Error bounds on the dipole moment μ_z of imidazol-2-one

Imidazol-2-one, C₃H₄N₂O, is the planar ring NH–C(O)–NH–CH–CH, numbered 1 to 5 in that order, with O6 on C2. The ring atoms lie on a circle in the yz plane, with z pointing from its centre to C2 and numbers increasing from +z towards +y, and outside bonds are radial. Its bonds, and their symmetric copies, are N1–C2 = 1.39, N3–C4 = 1.39, C4–C5 = 1.36, C2–O6 = 1.22, N–H = 1.01 and C–H = 1.09 Å. Ĥ is the Coulomb Hamiltonian of 8 π electrons (36 more are frozen) in 6 orbitals: π₁² π₂² π₃² π₄² of Hartree–Fock (RHF) in cc-pVDZ, and the 2 virtual π combinations closest to the STO-3G space. Its rounded integrals define a finite-basis problem, not the continuum one. Energies are in mEh, with totals counted from E(RHF) = −299.720 Eh. The Fock levels are π₁ −631 (26% on C2), π₂ −471 (52% on O6), π₃ −459 (45% each on N1 and N3), π₄ −296 (27% each on C4 and C5), π₅ 296 (45% each on C4 and C5) and π₆ 319 (59% on C2). Percentages are uncertified weights of orbitals on atoms and, below, of vectors in excitations i → a of the RHF determinant (only the largest are listed).

ψ is the lowest of 57 ¹A₁ states (in C₂v), and A is the dipole moment μ_z, Σqz over all charges q, about the centre of nuclear charge (in D). Operators are projected on these states. Atomic orbitals are the valence STO-3G functions, projected on the active orbitals and Löwdin-orthogonalized. Enclose ⟨A⟩ in ψ from the means E, a and standard deviations σ, Δ of Ĥ, A in trial states φ: the normalized Møller–Plesset wavefunctions through a given order. A sharp floor under the second level may be used. Bounds are rounded outwards. Widths are taken from the printed bounds; other table entries, intermediate steps and diagnostics use unrounded values.

As an exception, ratios quoted in the text come from the printed numbers. Bounds on sin θ and the margin after ± are rounded up, and the worst-case cos θ down.

The one-electron matrix of A has the rounded eigenvalues −9.52, −3.8, 0.12, 0.18, 6.52, 6.75, and the frozen electrons add −1.09. Filling the unrounded ones from either end with 4 pairs gives A₋ = −27.2 ≤ A ≤ A₊ = 26.1. Shell by shell, RHF gives −1.088 (frozen electrons) − 2×0.728 (π₁) − 2×3.821 (π₂) + 2×0.733 (π₃) + 2×2.222 (π₄) ≈ −4.28. The determinant's Δ² = 2×2.64² (π₄ → π₆) + 2×1.88² (π₃ → π₅) + 2×1.58² (π₂ → π₆) + … ≈ 5.11², and its σ² = 205² is 19% π₄² → π₅², 15% π₂² → π₆² and 11% π₂ π₄ → π₅². The second ¹A₁ level (84% π₄ → π₆), rounded down, is β = 327. A verified Cholesky factorization of Ĥ − β plus a rank-one term proves that only ψ lies below it (this step needs the whole matrix, and is not timed below).

Write ψ = φ cos θ + χ sin θ, with χ ⊥ φ. Any admixture of levels above β adds to the spread of φ's energy, so (Temple, Eckart) tan θ ≤ σ/(β − E), which for order 1 is 75.32/(327 + 37.8): at worst, sin θ = 0.2023 and cos θ = 0.9793. If B ⪰ 0 has mean b in φ, Cauchy–Schwarz gives ⟨B⟩ ≥ ⟨ψ|B|φ⟩²/b ≥ (b cos θ − Δ sin θ)²/b for a positive bracket (Weinhold). Here a = −4.26 and Δ = 4.872. For B = A + 27.2 the bracket is 22.94×0.9793 − 4.872×0.2023 = 21.48, so ⟨A⟩ ≥ −27.2 + 21.48²/22.94 ≈ −7.1. For B = 26.1 − A the bracket is 30.36×0.9793 − 4.872×0.2023 = 28.75, so ⟨A⟩ ≤ 26.1 − 28.75²/30.36 ≈ −1.1. Without Δ, the bound a ± (A₊ − A₋) sin θ = −4.26 ± 10.8 is 3.6 times as wide.

The same steps for each trial state, with the milliseconds taken to find it, give:
φ | dimension | ms | E | σ | a | Δ | sin θ ≤ | lower | upper
RHF | 1 | <0.1 | 0.0 | 205 | −4.28 | 5.11 | 0.531 | −15.1 | 8.7
order 1 | 25 | <0.1 | −37.8 | 75.3 | −4.26 | 4.87 | 0.203 | −7.1 | −1.1
order 2 | 57 | 0.1 | −43.4 | 32.0 | −4.16 | 4.87 | 0.0860 | −5.2 | −3.1
order 3 | 57 | 0.1 | −44.4 | 14.2 | −4.10 | 4.87 | 0.0381 | −4.51 | −3.68
order 4 | 57 | 0.2 | −44.5 | 6.45 | −4.07 | 4.86 | 0.0174 | −4.25 | −3.88
order 6 | 57 | 0.2 | −44.6 | 1.39 | −4.041 | 4.86 | 0.00374 | −4.078 | −4.004
order 8 | 57 | 0.2 | −44.6 | 0.292 | −4.035 | 4.86 | 0.000786 | −4.043 | −4.027

The RHF value, −4.2781, is first excluded by order 4, and order 8 proves that correlation in this space raises ⟨A⟩ by 0.235 to 0.252 D. ⟨A⟩ is negative, as order 1 is the first to prove. The width at order 8 is 6.5% of 0.245, the distance from RHF's −4.278 to the uncertified true −4.033.

Diagonalization (uncertified) gives E₀ = −44.58 and ⟨A⟩ = −4.0333, and locates the slack. For some of the trial states, the table compares the bound on sin θ that an exact E₀ would allow with the true value, and then shows what the error χ is made of and how much it changes ⟨A⟩:
φ | E − E₀ | Eckart's √((E − E₀)/(β − E₀)) | true sin θ | χ | cosine of χ and (A − a)φ | linear term, sin 2θ ⟨χ, Aφ⟩ | ⟨A⟩ − a
order 1 | 6.8 | 0.14 | 0.094 | 78% doubles | 0.24 | 0.22 | 0.22
order 2 | 1.2 | 0.058 | 0.041 | 66% doubles | 0.32 | 0.13 | 0.13
order 3 | 0.23 | 0.025 | 0.018 | 56% doubles | 0.38 | 0.065 | 0.066
order 4 | 0.044 | 0.011 | 0.0078 | 45% doubles | 0.43 | 0.033 | 0.033
order 6 | 0.0019 | 0.0023 | 0.0016 | 31% singles | 0.49 | 0.0076 | 0.0076

At order 2, the bound on sin θ is 2.1 times the truth: it allows for an error only 372 above E₀, while the root-mean-square excitation is 781.

With order 8's sin θ ≤ 0.000786, other observables are bounded too:
observable | range | RHF | a | Δ | lower | upper
C5–N1 π bond order, ½(u†v + v†u) summed over spin, for their atomic p_x orbitals u and v, averaged over its C₂v images | [−1, 1] | 0.3532 | 0.3464 | 0.321 | 0.3459 | 0.3470
N1–O6 spin correlation, the scalar product of the π spins on the two atoms, averaged over its C₂v images | [−0.5, 0.125] | −0.0293 | −0.04032 | 0.133 | −0.04053 | −0.04010